The hyperfine ground state of a quantum dot with 172 nuclei

A spin 1/2, S₁, has H = Σ A S₁·I (model values, MHz) with 4 × ⁷⁵As (I = 3/2, A = 20), 6 × ⁷⁵As (I = 3/2, A = 6), 12 × ⁷¹Ga (I = 3/2, A = 5), 50 × ⁷¹Ga (I = 3/2, A = 3) and 100 × ⁷¹Ga (I = 3/2, A = 1). Bound the lowest energy E₀.

Bounds are rounded outwards (lower ones down, upper ones up), term by term in the sums for δ and for the coupled state. Errors come from the printed bounds.

E₀ is at least the sum of the minima of H's parts, and for spins a ≤ b a dot product lies between −a(b+1) and ab. Nucleus by nucleus, E₀ ≥ −4×20×(1/2)×(3/2 + 1) − 6×6×(1/2)×(3/2 + 1) − 12×5×(1/2)×(3/2 + 1) − 50×3×(1/2)×(3/2 + 1) − 100×1×(1/2)×(3/2 + 1) = −532.5.

Call the groups' total spins S₂ to S₆. A star of bonds has no sign problem, so by Perron–Frobenius the ground state has each at its largest size, K = 4×3/2 = 6 for S₂, 6×3/2 = 9 for S₃, 12×3/2 = 18 for S₄, 50×3/2 = 75 for S₅ and 100×3/2 = 150 for S₆. Lieb–Mattis gives its total spin, S = |6 + 9 + 18 + 75 + 150 − 1/2| = 515/2. The collinear state gives E₀ ≤ −(1/2)×(20×6 + 6×9 + 5×18 + 3×75 + 1×150) = −319.5, and group by group E₀ ≥ −20×(1/2)×(6 + 1) − 6×(1/2)×(9 + 1) − 5×(1/2)×(18 + 1) − 3×(1/2)×(75 + 1) − 1×(1/2)×(150 + 1) = −337.

Slice the couplings into nested layers, each with one coupling to a sum of spins S(…):
  14 S₁·S₂ ≥ −14×(1/2)×(6 + 1) = −49
  S₁·S(2,3) ≥ −1×(1/2)×(15 + 1) = −8
  2 S₁·S(2,3,4) ≥ −2×(1/2)×(33 + 1) = −34
  2 S₁·S(2,3,4,5) ≥ −2×(1/2)×(108 + 1) = −109
  S₁·S(2…6) ≥ −1×(1/2)×(258 + 1) = −129.5
So E₀ ≥ −329.5.

For spin 1/2 and A > 0 the ground state has every group up and the central spin down, mixed with single flip-flops. Its energy is −ΣAK/2 − δ, where the secular equation reads δ = Σ A²K/(2ΣAK + 2δ − A). Here 2ΣAK = 1278 and A²K = 20²×6 = 2400, 6²×9 = 324, 5²×18 = 450, 3²×75 = 675, 1²×150 = 150. The right side falls with δ, so upper and lower bounds alternate, starting from half the largest A:
  δ ≤ 10 gives δ ≥ 2400/1278 + 324/1292 + 450/1293 + 675/1295 + 150/1297 ≥ 1.877 + 0.25 + 0.348 + 0.521 + 0.115 = 3.111
  δ ≥ 3.111 gives δ ≤ 2400/1264.222 + 324/1278.222 + 450/1279.222 + 675/1281.222 + 150/1283.222 ≤ 1.899 + 0.254 + 0.352 + 0.527 + 0.117 = 3.149
  δ ≤ 3.149 gives δ ≥ 2400/1264.298 + 324/1278.298 + 450/1279.298 + 675/1281.298 + 150/1283.298 ≥ 1.8982 + 0.2534 + 0.3517 + 0.5268 + 0.1168 = 3.1469
  δ ≥ 3.1469 gives δ ≤ 2400/1264.2938 + 324/1278.2938 + 450/1279.2938 + 675/1281.2938 + 150/1283.2938 ≤ 1.8983 + 0.2535 + 0.3518 + 0.5269 + 0.1169 = 3.1474
So E₀ ≥ −(1278/4 + 3.1474) = −322.6474, and E₀ ≤ −322.6469.

From above, couple spins of sizes a and b to c (a ⊗ b → c), step by step. In a coupled state Sᵢ acts as gᵢS(X) (projection theorem), with g = 1 at first. Joining X to Y adds the energy G times the product S(X)·S(Y), where G = Σ A gᵢgⱼ over the bonds between them:
  Align S(2,3,4,5) to 108: g = 1/18 for spin 6, 1/12 for spin 9, 1/6 for spin 18 and 25/36 for spin 75.
  S₁ with S(2,3,4,5), 1/2 ⊗ 108 → 215/2: product (11663.75 − 0.75 − 11772)/2 = −54.5, G = 20×(1/18) + 6×(1/12) + 5×(1/6) + 3×(25/36) = 163/36, energy −17767/72; g scales by (0.75 − 54.5)/11663.75 = −1/217 and 218/217.
  S(1…5) with S₆, 215/2 ⊗ 150 → 515/2: product (66563.75 − 11663.75 − 22650)/2 = 16125, G = 1×(−1/217) = −1/217, energy < −74.308.
So E₀ ≤ −17767/72 − 74.308 < −321.07, with S = 515/2.

Diagonalizing 6 states certifies −322.6473 ≤ E₀ ≤ −322.6472 MHz. Measured from the upper end, and relative to the 3.1472 that it gains below the collinear state, the errors are 6668% for nuclei, 456% for groups, 218% for layers, <0.01% for δ's lower bound on E₀ and 50% for the coupled state. At total Sᶻ = 515/2, ⟨Sᶻ⟩ ≈ −0.495 for S₁, 5.997 for S₂, 9.000 for S₃, 17.999 for S₄, 74.999 for S₅ and 150.000 for S₆.